Band bottom of a body-centred tetragonal array of quantum dots with space group I4/mmm

A particle in the infinite continuum has H = −∇²/(4π²) + V. The cell is spanned by perpendicular vectors of lengths 1, 1 and 0.8, with the extra translation (1/2, 1/2, 1/2). With centres in fractional coordinates, V = −1 in a ball of radius 0.22 centred at (0, 0, 0); and V = 0 elsewhere. Bound its least energy E₀.

Bounds are rounded outwards (lower ones down, upper ones up), and each term in a sum's upper bound is rounded up. Percentage widths come from the printed numbers.

The balls fill f = 2×(4π/3)×0.22³/0.8 ≈ 0.111506 of the cell. So ⟨V⟩ ≈ −0.11151, its variance is σ² ≈ 0.09907, and −1 ≤ E₀ ≤ −0.1115. Wave vectors are listed in the reciprocal basis, so exp(2πi G·r) is periodic for integers G = (h, j, l) with h + j + l even, and |G|² = h² + j² + 1.5625l². The ground state is periodic, and every wave but the constant has kinetic energy t = |G|² ≥ 2. Temple's bound is ⟨V⟩ − σ²/(2 − 1 − ⟨V⟩) ≥ −0.2007. Capping all those t at 2 lowers H to 2 + V minus 2 times the projector on the constant. So E is a lower bound if 2 + V − E is positive, with harmonic mean at least 2. At E = −0.1878 that mean is 1/(0.111506/1.1878 + 0.888494/2.1878) ≈ 2.00004.

The Fourier coefficients are V(G) = V f F S, where F = 3(sin x − x cos x)/x³ at x = 2π|G| × radius, and S is the mean of exp(−2πi G·r) over the centres. Let w sum |V(G)|² over a set of equivalent G, so that by Parseval the w total σ². Off the constant, H ≥ t − 1, so by the Schur complement any E below 1 with Σ w/(t − 1 − E) ≤ ⟨V⟩ − E is a lower bound. Try E = −0.1577, with F and w calculated from unrounded values:

G | count | t | x | F | S | w | w/(t − 0.8423) ≤
(1, 1, 0) | 4 | 2 | 1.95 | 0.666 | 1 | 0.02209 | 0.01909
(1, 0, 1) | 8 | 2.5625 | 2.21 | 0.589 | 1 | 0.03447 | 0.02004
(2, 0, 0) | 4 | 4 | 2.76 | 0.417 | 1 | 0.008657 | 0.00275
(0, 0, 2) | 2 | 6.25 | 3.46 | 0.216 | 1 | 0.00117 | 0.00022
(2, 1, 1) | 16 | 6.5625 | 3.54 | 0.194 | 1 | 0.007497 | 0.00132
(2, 2, 0) | 4 | 8 | 3.91 | 0.106 | 1 | 0.000562 | 0.00008
(1, 1, 2) | 8 | 8.25 | 3.97 | 0.093 | 1 | 0.000865 | 0.00012
(3, 1, 0) | 8 | 10 | 4.37 | 0.019 | 1 | 3.47×10⁻⁵ | 0.00001

The remaining 0.02372, or 24% of σ², has t ≥ 10.25 and adds at most 0.00253. The total, 0.04616, is under ⟨V⟩ − E ≥ 0.04619, so E₀ ≥ −0.1577, which beats −0.1878.

In real space, cut out a ball of radius 0.4 around each dot, with a free (Neumann) wall, which can only lower the energy. These don't overlap, and H ≥ 0 between them. At E = −0.2056 the radial solution sin(qr)/r has q ≈ 5.600, no node, and u′/u ≈ −2.572 at r = 0.22. The outer solution, with decay rate 2.849 and no slope at the wall, has the lower value −2.574 there. Joined, they make a positive u with Hu ≥ Eu, so E₀ ≥ −0.2056, which is no better than −0.1577.

Now keep all waves below t = Λ, and write [g] for a function's matrix in them. Schur's bound subtracts ([V²] − [V]²)/(Λ − 1 − E) from [V]. Capping the kinetic energy at Λ replaces [V] by [1/(Λ + V − E)]⁻¹ − Λ + E, since a positive g is at least [1/g]⁻¹. Either way, E is a lower bound if t plus that matrix has no eigenvalue below E.

waves | Λ | Ritz (upper) | Schur | capped | width/(⟨V⟩ − E₀) | time
1 | 2 | −0.111 | −0.195 | −0.188 | 208% | 3 ms
17 | 6.25 | −0.1446 | −0.1546 | −0.1535 | 24% | 3 ms
47 | 10 | −0.1476 | −0.1512 | −0.1511 | 9.5% | 5 ms
167 | 22.25 | −0.1482 | −0.1494 | −0.1493 | 3.0% | 29 ms
369 | 38.6 | −0.14842 | −0.14892 | −0.14892 | 1.4% | 0.2 s
995 | 72 | −0.14854 | −0.14874 | −0.14874 | 0.54% | 2.3 s

So −0.14874 ≤ E₀ ≤ −0.14854. The table's percentages take ⟨V⟩ − E₀ as 0.03703. From 167 waves on, the width falls about as Λ^−1.5. The Ritz state has kinetic energy 0.047, and 20% of its weight in the balls, which fill 11%.

Second-order perturbation theory has Σw/t ≈ 0.01105 + 0.01345 + 0.00216 + 0.00019 + 0.00114 + 0.00007 + 0.00010 + 3×10⁻⁶, plus at most 0.00232. Its energy, in [−0.1420, −0.1396], is provably too high.

At other strengths:

V scaled by | ⟨V⟩ | capped, one wave | E₀ from 369 waves
−1 | 0.1115 | 0.0762 | [0.08812, 0.08840]
0.25 | −0.0279 | −0.0313 | [−0.02981, −0.02978]
1 | −0.1115 | −0.1878 | [−0.14892, −0.14842]
4 | −0.4460 | −2.3756 | [−1.515, −1.501]